Two-dimensional CO¹³⁺ at a bond length of 0.25: finding a lower bound with a short, complete proof

An electron moves in the xz plane around two fixed nuclei on the z axis: A, of charge 8, at z = −0.125, and B, of charge 6, at z = 0.125. Its distances are a from A and b from B. E is the ground-state energy. In atomic units, without the constant Coulomb energy between A and B,
  H = −∇²/2 + V, with V = −8/a − 6/b.
A large variational calculation gives E ≈ −153.618 (computed), and the continuum starts at 0. The task is to prove a lower bound without a basis set.

Use the elliptic coordinates λ = 4(a + b) and μ = 4(a − b), and let p = λ² − μ², so that λ ≥ 1, −1 ≤ μ ≤ 1 and V = 16μ/p − 112λ/p. The lowest state is unique and has no nodes, so it is a function of λ and μ. With Δ = ∇²,
  |∇λ|² = 64(λ² − 1)/p, |∇μ|² = 64(1 − μ²)/p, ∇λ·∇μ = 0, Δλ = 64λ/p, Δμ = −64μ/p.

The local energy of φ = exp(−S) is
  W = Hφ/φ = V + ΔS/2 − |∇S|²/2.
For any state ψ of this form, integration by parts gives ⟨ψ|H − W|ψ⟩ = ∫|∇ψ − ψ∇φ/φ|²/2 ≥ 0, so E ≥ inf W (Barta's inequality). Here S must be finite inside the region. It may have cusps, but no kink across a line, which would add a delta function to W. To be checked by hand, the proof must be short, so allow at most 25 terms in the numerator of W minus a constant, as one fraction in λ and μ. Limits are for ε → 0⁺. Proved bounds are rounded outwards.

A beam search adds simple terms to S one at a time, within that limit, with constants sized from the variational calculation. At each step it keeps up to three forms of S, judged by their gap to the computed E and the length of the numerator, and in all it tries about 130. The steps below retrace the start of the winning form, and show in hindsight that all but the last fall short of the final bound. Each new term is compared with others that are picked afterwards, from those that do clearly worse, or from the best few of those that are too long for the search.

Start with S = αλ + βμ, for which
  W = −32α²(λ² − 1)/p − 32β²(1 − μ²)/p + 16(2α − 7)λ/p + 16(1 − 2β)μ/p.
A search over simple configurations finds a few that bound inf W from above.
  At λ = 1, μ = 1 − ε (at B), εW tends to C₁ = 16α − 16β − 48, which must not be negative.
  At λ = 1.2, μ = −1 (on the axis, 0.025 from A), W is W₁ = −32α² + 960α/11 + 800β/11 − 3760/11.
So inf W ≤ W₁ + 50C₁/11 = −32α² + 160α − 560 = −360 − 8(2α − 5)². Whatever the coefficients, that is at most −360.

Some candidates for a term γf, with all the coefficients optimized (computed):
  f | terms in the numerator | best γ | inf W
  ln(3 − μ) | 11 | 12 | −163
  μ² | 7 | −0.69 | −172
  μ⁶ | 11 | −0.20 | −223
  ln(1 + λ²) | 13 | no gain (meaning under about 1% of what is left to gain)
Another candidate within the limit, 1/(4 − μ), does better at this step. But the winning form has f = ln(3 − μ), for which Δf = (64μ/(3 − μ) − 64(1 − μ²)/(3 − μ)²)/p, so that S = αλ + βμ + γ ln(3 − μ).
The winning form has two more terms, ln(0.5 + μ²) and μ², which raise inf W to about −156.3 (computed). But no short proof is found beyond this step, so stop here.
This step's optimum has α ≈ 2.12, β ≈ 4.83 and γ ≈ 11.5. To leave room to round the coefficients, aim for E ≥ −164. No short proof of that is found, nor of E ≥ −167, so settle for E ≥ −170. The best bound proved along the way is E ≥ −159, with S = 25λ/12 + 83μ/24 + 8 ln(3 − μ) − 3 ln(0.5 + μ²)/8, but its proof is not short enough to check by hand.

Round the coefficients to fractions one at a time, optimizing the rest again. Repeat with larger denominators, and keep the shortest proof found. With S = 13λ/6 + 19μ/4 + 23 ln(3 − μ)/2,
  p(V + 170) = 170λ² − 112λ + 16μ − 170μ²
  pΔS/2 = 208λ/3 − 152μ + 368μ/(3 − μ) − 368(1 − μ²)/(3 − μ)²
  p|∇S|²/2 = 1352(λ² − 1)/9 + 32(1 − μ²)(4.75 − 11.5/(3 − μ))²
The variables separate, as p(W + 170) = F + G with
  F = 1352/9 − 128λ/3 + 178λ²/9
  G = −136μ − 170μ² + 368μ/(3 − μ) − 368(1 − μ²)/(3 − μ)² − 32(1 − μ²)(4.75 − 11.5/(3 − μ))²
Numerically, F is lowest near λ = 1.08, at 127.2, and G near μ = −1.00, at −126.0. As p > 0, it is enough to prove F ≥ 126.6 and G ≥ −126.6.
Clearing the denominators of F,
  N = 45(F − 126.6) = 1063 − 1920λ + 890λ²
Put λ = 1 + w, with w ≥ 0. Then
  N = 33 − 140w + 890w²
Rounding each coefficient down gives N ≥ 10Q, where
  Q = 3 − 20w + 80w²
    Its terms come closest to cancelling near w = 0.19, so try simple squares, including some that are small there, and choose among them by linear programming:
    = 2(1 − 5w)² + 1 + 30w²
Clearing the denominators of G,
  M = 5(3 − μ)²(126.6 + G) = 2647 − 218μ − 5337μ² + 240μ³ + 2760μ⁴
Put μ = 2v − 1, with 0 ≤ v ≤ 1. Then
  M = 48 + 272v + 42012v² − 86400v³ + 44160v⁴ = 43v²(17 − 18v)² + 2(1 − v)²(17 + 170v + 15110v²) + 14 + 11v² + 16v³ + 8v⁴
In the final forms, every term is a product of squares and of factors that are nonnegative in the allowed ranges, so W ≥ −170 everywhere, and E ≥ −170.